Boundary terms in a cluster bound for the Hubbard model on the diamond chain at n = 2/3

Spin-½ electrons move on an infinite one-dimensional lattice with sites A, B and C in each cell. Each cell's bonds, with the far end's cell offset in brackets, are A–B, A–C, B–A(1), C–A(1). Coordination numbers are 4 for A, and 2 for B and C.

  H = −Σ_bonds t T_ij + Σ_sites U d_i,

with T_ij = Σ_σ (c†_iσ c_jσ + h.c.), n_i = n_i↑ + n_i↓ and d_i = n_i↑ n_i↓. Here t = 1 and U = 2. There are n = 2/3 electrons per site, or 2 per cell, and e is the ground-state energy per site.

Take the cluster A0 B0 C0 A1 B1, with sites numbered 1 to 5 in that order. Sites are named by position, so B1 is site B of cell 1. Which equalities between the means of equivalent operators raise its lower bound on e most, starting from equal weights?

Bounds are rounded outwards (lower ones down, upper ones up). Gaps and percentages come from the printed numbers.

Averaging a ground state over the lattice's symmetries keeps its energy and gives equivalent terms equal means. The equivalent sites are B ~ C. So if a cluster operator h has the same total coefficient, for each type of term, as one cell of H − μ Σ n_i, then 3e − 2μ = ⟨h⟩, which is at least the lowest level λ of h over all sectors of particle number and Sᶻ. Each bound has its own best μ, and a cluster's means refer to a mixture of the lowest states of h with the right density. The cluster has the bonds 12 13 24 34 45. Equal weights give
  h = −0.8(T_12 + T_13 + T_24 + T_34 + T_45) + (d_1 + d_4) + (4/3)(d_2 + d_3 + d_5) − μ[0.5(n_1 + n_4) + (2/3)(n_2 + n_3 + n_5)],
and e ≥ −1.2029 at μ ≈ −0.10. The largest sector has 100 states. Some of the means that should agree are (uncertified)
  d_1 0.119, d_4 0.152;
  d_2 0.037, d_3 0.037, d_5 0.065;
  T_12 1.086, T_13 1.086, T_24 0.802, T_34 0.802, T_45 1.305;
  n_1 0.799, n_4 0.862;
  n_2 0.505, n_3 0.505, n_5 0.746.

Upper bounds come from trial states. Uncorrelated sites, filled at random so as to minimize just the on-site terms, have energy 0. A Hartree–Fock state (local spins up to 0.12, hardly any net spin) gives e ≤ −0.9681. Matrix-product states of bond dimension 16, 40 and 100 give e ≤ −1.0047, −1.0145 and −1.0149. A gap is the distance from a lower bound to −1.0149, relative to the energy 1.0149 gained over the uncorrelated sites.

If operators F and G are equivalent in the lattice, a multiple of F − G may be added to h, and the best one forces ⟨F⟩ = ⟨G⟩. We write S_i for the spin at i, X_ij = Σ_σ (c†_iσ c_jσ + h.c.) n_i,−σ, Y_ij = Σ_σ (c†_iσ c_jσ + h.c.)(n_i,−σ − n_j,−σ)² and S_ij = ½ c†_i σ c_j + h.c. (σ being the Pauli matrices). For the five types of operator whose means disagree most, among simple ones on up to three orbitals, imposing just the most violated relation gives
  T_45 − T_24, with mean 0.503: e ≥ −1.1860;
  Y_45 − Y_24, with mean 0.449: e ≥ −1.1886;
  n_4 T_13 − n_1 T_24, with mean 0.303: e ≥ −1.1946;
  n_5 − n_2, with mean 0.241: e ≥ −1.1907;
  X_54 − X_24, with mean 0.226: e ≥ −1.1921.
Each step below makes such trials and keeps the best, reoptimizing all coefficients. An arrow is a translation, and ~ another symmetry.
step | F | G | their sites | ⟨F⟩, ⟨G⟩ before | both after | lower bound | its rise as a share of the starting gap
1 | T_45 | T_24 | A1 B1 ~ B0 A1 | 1.305, 0.802 | 1.115 | −1.1860 | 9.0%
2 | n_4 T_13 | n_1 T_34 | A1 A0 C0 ~ A0 C0 A1 | 0.910, 0.441 | 0.682 | −1.1748 | 6.0%
3 | n_5 | n_3 | B1 ~ C0 | 0.768, 0.465 | 0.607 | −1.1611 | 7.3%
4 | Y_24 | Y_45 | B0 A1 ~ A1 B1 | 0.586, 0.497 | 0.562 | −1.1590 | 1.1%
5 | n_3 T_24 | n_2 T_34 | C0 B0 A1 ~ B0 C0 A1 | 0.455, 0.307 | 0.407 | −1.1556 | 1.8%
6 | X_24 | X_54 | B0 A1 ~ B1 A1 | 0.250, 0.175 | 0.211 | −1.1541 | 0.8%
7 | T_24 | T_12 | B0 A1 ~ A0 B0 | 0.995, 0.922 | 0.971 | −1.1530 | 0.6%
8 | X_21 | X_24 | B0 A0 ~ B0 A1 | 0.249, 0.205 | 0.219 | −1.1520 | 0.5%
9 | n_3 T_12 | n_2 T_13 | C0 A0 B0 ~ B0 A0 C0 | 0.396, 0.340 | 0.373 | −1.1513 | 0.4%
10 | S_2·S_4 | S_4·S_5 | B0 A1 ~ A1 B1 | −0.104, −0.132 | −0.117 | −1.1503 | 0.5%
11 | d_4 T_12 | d_1 T_24 | A1 A0 B0 ~ A0 B0 A1 | 0.110, 0.075 | 0.095 | −1.1491 | 0.6%
12 | X_13 | X_45 | A0 C0 ~ A1 B1 | 0.408, 0.353 | 0.368 | −1.1480 | 0.6%
13 | X_12 | X_45 | A0 B0 → A1 B1 | 0.423, 0.368 | 0.379 | −1.1471 | 0.5%
14 | X_52 | X_25 | B1 B0 ~ B0 B1 | 0.065, 0.023 | 0.031 | −1.1466 | 0.3%
15 | S_5·S_24 | S_2·S_45 | B1 B0 A1 ~ B0 A1 B1 | −0.017, −0.051 | −0.022 | −1.1457 | 0.5%

Steps 2, 4, 5, 6, 8, 9, 10, 11, 12, 13, 14 and 15 bring in operators that h did not contain. Rounded to three decimals, the final certificate, at μ = 0.316, adds to h
  0.676(T_45 − T_24) + 0.072(n_4 T_13 − n_1 T_34) + 0.387(n_5 − n_3) + 0.162(Y_24 − Y_45) + 0.087(n_3 T_24 − n_2 T_34) + 0.412(X_24 − X_54) + 0.349(T_24 − T_12) + 0.159(X_21 − X_24) + 0.131(n_3 T_12 − n_2 T_13) + 0.528(S_2·S_4 − S_4·S_5) + 0.398(d_4 T_12 − d_1 T_24) + 0.123(X_13 − X_45) + 0.119(X_12 − X_45) + 0.219(X_52 − X_25) + 0.195(S_5·S_24 − S_2·S_45).
With 0, 1, 2, … electrons the lowest levels are about 0.00, −2.23, −4.069, −4.069, −4.069, −4.069, −3.51, −2.71, −1.35, 1.29, 4.10. The proved minimum gives e ≥ [−4.0695 + 0.316 × 2]/3 ≥ −1.1459. A separate certificate, not shown, has less rounded coefficients, and its own minimum over all particle numbers gives −1.1457.

Optimizing the weights of H's terms imposes 10 relations and gives −1.1484. Whole families, with P_ij = c†_i↑ c†_i↓ c_j↓ c_j↑ + h.c. and R_kij = c†_k↑ c†_k↓ (c_i↓ c_j↑ + c_j↓ c_i↑) + h.c., add to that:
family | more relations | lower bound | share of that gap closed
+ X_ij | 12 | −1.1432 | 3.9%
+ Y_ij | 4 | −1.1453 | 2.3%
+ S_k·S_ij | 10 | −1.1470 | 1.0%
+ n_i d_j | 12 | −1.1470 | 1.0%
+ P_ij | 4 | −1.1471 | 1.0%
+ S_i·S_j | 4 | −1.1474 | 0.7%
+ n_k T_ij | 10 | −1.1474 | 0.7%
+ n_k S_i·S_j | 10 | −1.1474 | 0.7%
+ R_kij | 10 | −1.1480 | 0.3%
+ n_i n_j | 4 | −1.1481 | 0.2%
+ d_k T_ij | 10 | −1.1483 | 0.1%
+ d_k S_i·S_j | 10 | −1.1483 | 0.1%
+ the families on up to two orbitals together | 44 | −1.1416 | 5.1%
+ the families on up to three orbitals together | 106 | −1.1411 | 5.5%
The first eight families' largest mismatches at the optimized weights are X_12 0.384 against X_45 0.326; Y_13 0.561 against Y_45 0.469; S_5·S_24 −0.029 against S_2·S_45 −0.063; n_5 d_4 0.037 against n_2 d_1 0.026; P_24 0.085 against P_45 0.066; S_4·S_5 −0.096 against S_1·S_2 −0.128; n_5 T_34 0.562 against n_3 T_45 0.542; n_2 S_4·S_5 −0.045 against n_5 S_2·S_4 −0.057.
The families d_i d_j and n_k n_i n_j, with six relations in all, gain next to nothing alone and have no row. The last row took 2 s from a warm start, and the 15 chosen relations reach 93% of its gain over their starting point.

The gap 0.1262 of the best bound splits among the terms of H by the difference of their uncertified means:
term | coefficient per site | mean in the bound | in the best trial state | part of the gap
d_i on A | 2/3 | 0.1270 | 0.1251 | −0.001
d_i on B and C | 4/3 | 0.0480 | 0.0371 | −0.015
T_ij | −4/3 | 0.9672 | 0.8609 | 0.142

Result: −1.1411 ≤ e ≤ −1.0149, a gap of 12%. The lower bound comes from adding the families on up to three orbitals together, by a separate certificate that is not shown. The best mean-field energy found, −0.9681, is too high by 0.0468 to 0.1730.